Is there a complete gap above band 1 of a simple cubic lattice with space group Pm3̄m?

An atom in the infinite continuum has H = −∇² + V with

V = 0.8 (cos x + cos y + cos z) − 0.8 cos x cos y cos z.

Lengths are in units of a/2π and energies of (2πħ/a)²/2m, for a cube of side a. Reciprocal vectors G = (h, j, l) have integer entries, and |G|² = h² + j² + l². Bound Δ = min E₂(k) − max E₁(k), over the whole Brillouin zone of the primitive cell.

Bounds are rounded outwards (lower ones down, upper ones up), and squared distances are rounded up. Percentages and bounds on Δ come from the printed numbers, unless marked “before rounding” or “by slope”.

Term by term V ≥ −(0.8×3 + 0.8×1) = −3.2, and subdividing the cell proves V ≥ v = −1.61.

Symmetry and time reversal leave 1/48 of the zone, a tetrahedron with corners Γ = (0, 0, 0), X = (1/2, 0, 0), M = (1/2, 1/2, 0) and R = (1/2, 1/2, 1/2), where |k|² ≤ 3/4. Plane waves up to a cutoff give upper bounds. On the rest H(k) ≥ d(G) = (|G| − |k|max)² − 1.61. If every d exceeds 0.5, subtracting Σ V|G⟩⟨G|V/(d − 0.5) over them (Schur) gives a lower matrix, whose levels below 0.5 are lower bounds at every k. Where a coarse search puts the edges, the two matrices give:

G² up to | waves | least d | E₁ at R | E₂ at X
3 | 27 | (√4 − 0.866)² − 1.61 ≈ −0.3 | ≤ −0.406, no lower bound | ≤ −0.008, no lower bound
6 | 81 | (√8 − 0.866)² − 1.61 ≈ 2.2 | [−0.4580, −0.4549] | [−0.0623, −0.0583]
10 | 147 | (√11 − 0.866)² − 1.61 ≈ 4.4 | [−0.45645, −0.45584] | [−0.05978, −0.05942]

With 147 waves, the symmetry points and corners show that Δ ≤ −0.059 + 0.457 = 0.398:

k | levels for V = 0 | E₁ | E₂
Γ | 0, 1 (×6) | [−0.697, −0.696] | [0.439, 0.441]
X | 1/4 (×2) | [−0.626, −0.625] | [−0.060, −0.059]
M | 1/2 (×4) | [−0.548, −0.546] | [−0.025, −0.024]
R | 3/4 (×8) | [−0.457, −0.455] | [0.008, 0.010]

In between, use that H(k) − |k|² is affine in k. Cut the domain into eight cells and freeze the lowest state of each centre. Its energy is at least E₁ and convex in k, so the corners prove E₁ ≤ −0.428:

corners (worst 6 cells) | top Ritz value there
(3/8, 3/8, 3/8), (1/2, 3/8, 3/8), (1/2, 1/2, 3/8), R | −0.481, −0.479, −0.461, −0.428
(1/4, 1/4, 0), X, M, (1/4, 1/4, 1/4) | −0.611, −0.559, −0.441, −0.561
(1/4, 1/4, 1/4), (1/2, 1/4, 1/4), (1/2, 1/2, 1/4), (3/8, 3/8, 3/8) | −0.556, −0.528, −0.450, −0.493
(1/4, 1/4, 1/4), X, M, (1/2, 1/4, 1/4) | −0.537, −0.575, −0.454, −0.539
(3/8, 3/8, 3/8), (1/2, 3/8, 3/8), (1/2, 1/2, 1/4), (1/2, 1/2, 3/8) | −0.480, −0.479, −0.488, −0.462
(1/4, 1/4, 1/4), (1/2, 1/4, 1/4), M, (1/2, 1/2, 1/4) | −0.524, −0.525, −0.495, −0.471

For E₂, cut the domain afresh, and in each cell add to the lower matrix a large multiple of the projector on the centre's lowest state. That has rank one, so the least eigenvalue μ is still at most E₂. For any point c, μ − |k − c|² is concave in k, so its least value at the corners bounds the whole cell. With rounded entries this gives E₂ ≥ −0.110:

corners (worst 6 cells) | μ there | c | squared distance to c | least difference
(1/4, 0, 0), X, (1/4, 1/4, 0), (1/4, 1/4, 1/4) | 0.090, −0.110, 0.081, 0.090 | X | 0.063, 0, 0.125, 0.188 | −0.110
(1/4, 1/4, 0), (1/2, 1/4, 0), M, (1/4, 1/4, 1/4) | 0.088, −0.070, −0.097, 0.074 | (0.5, 0.43, 0) | 0.095, 0.033, 0.005, 0.158 | −0.103
(1/4, 1/4, 0), X, (1/2, 1/4, 0), (1/4, 1/4, 1/4) | 0.074, −0.087, −0.069, 0.075 | (0.5, 0.09, 0) | 0.089, 0.009, 0.026, 0.151 | −0.096
(1/4, 1/4, 1/4), (1/2, 1/4, 0), M, (1/2, 1/4, 1/4) | 0.055, −0.051, −0.083, −0.035 | (0.5, 0.42, 0.08) | 0.121, 0.036, 0.013, 0.058 | −0.096
(1/4, 1/4, 1/4), (1/2, 1/4, 1/4), (1/2, 1/2, 1/4), R | 0.079, −0.036, −0.045, −0.072 | (0.5, 0.41, 0.41) | 0.114, 0.052, 0.034, 0.017 | −0.089
(1/4, 1/4, 1/4), X, (1/2, 1/4, 0), (1/2, 1/4, 1/4) | 0.052, −0.068, −0.051, −0.034 | (0.5, 0.09, 0.09) | 0.114, 0.017, 0.034, 0.052 | −0.086

Conversely, E₁ ≥ −0.45645 at R and E₂ ≤ −0.05942 at X, so Δ ≤ 0.39703. The slack is the distance to that, as a share of its size. Now bisect the worst cell repeatedly, each half keeping its parent's bound if that is better. Here the corner values and distances aren't rounded. For comparison, the last column uses only that √(E + 1.61) has slope at most 1 in k, with at least as many cells.

cells | max E₁ ≤ | min E₂ ≥ | Δ ≥ | slack | time | Δ ≥, by slope
1 + 1 | −0.237 | −0.251 | −0.014 | 104% | 26 ms | −1.533
8 + 8 | −0.428 | −0.110 | 0.318 | 20% | 0.2 s | −0.562
40 + 40 | −0.4558 | −0.0658 | 0.3900 | 1.8% | 1.2 s | −0.113
40 + 200 | −0.45584 | −0.05978 | 0.39606 | 0.24% | 4.9 s | 0.153

So 0.39606 ≤ Δ ≤ 0.39703, and the gap is complete. Before rounding, the cutoff's uncertainty in the two levels behind the upper bound makes up nearly all of this interval. Discarding the cells whose bounds rule them out puts the maximum within 0.22 of R and the minimum within 0.13 of X, up to symmetry, so the gap is indirect.

The same proof at other depths gives:

V scaled by | max E₁ | min E₂ | Δ
0.25 | [0.466, 0.467] | [0.300, 0.301] | [−0.167, −0.165]
0.5 | [0.168, 0.170] | [0.250, 0.251] | [0.080, 0.083]
0.75 | [−0.140, −0.138] | [0.121, 0.123] | [0.259, 0.263]
1 | [−0.45645, −0.45584] | [−0.05978, −0.05942] | [0.39606, 0.39703]

The gap opens between 0.25 and 0.5 times this depth.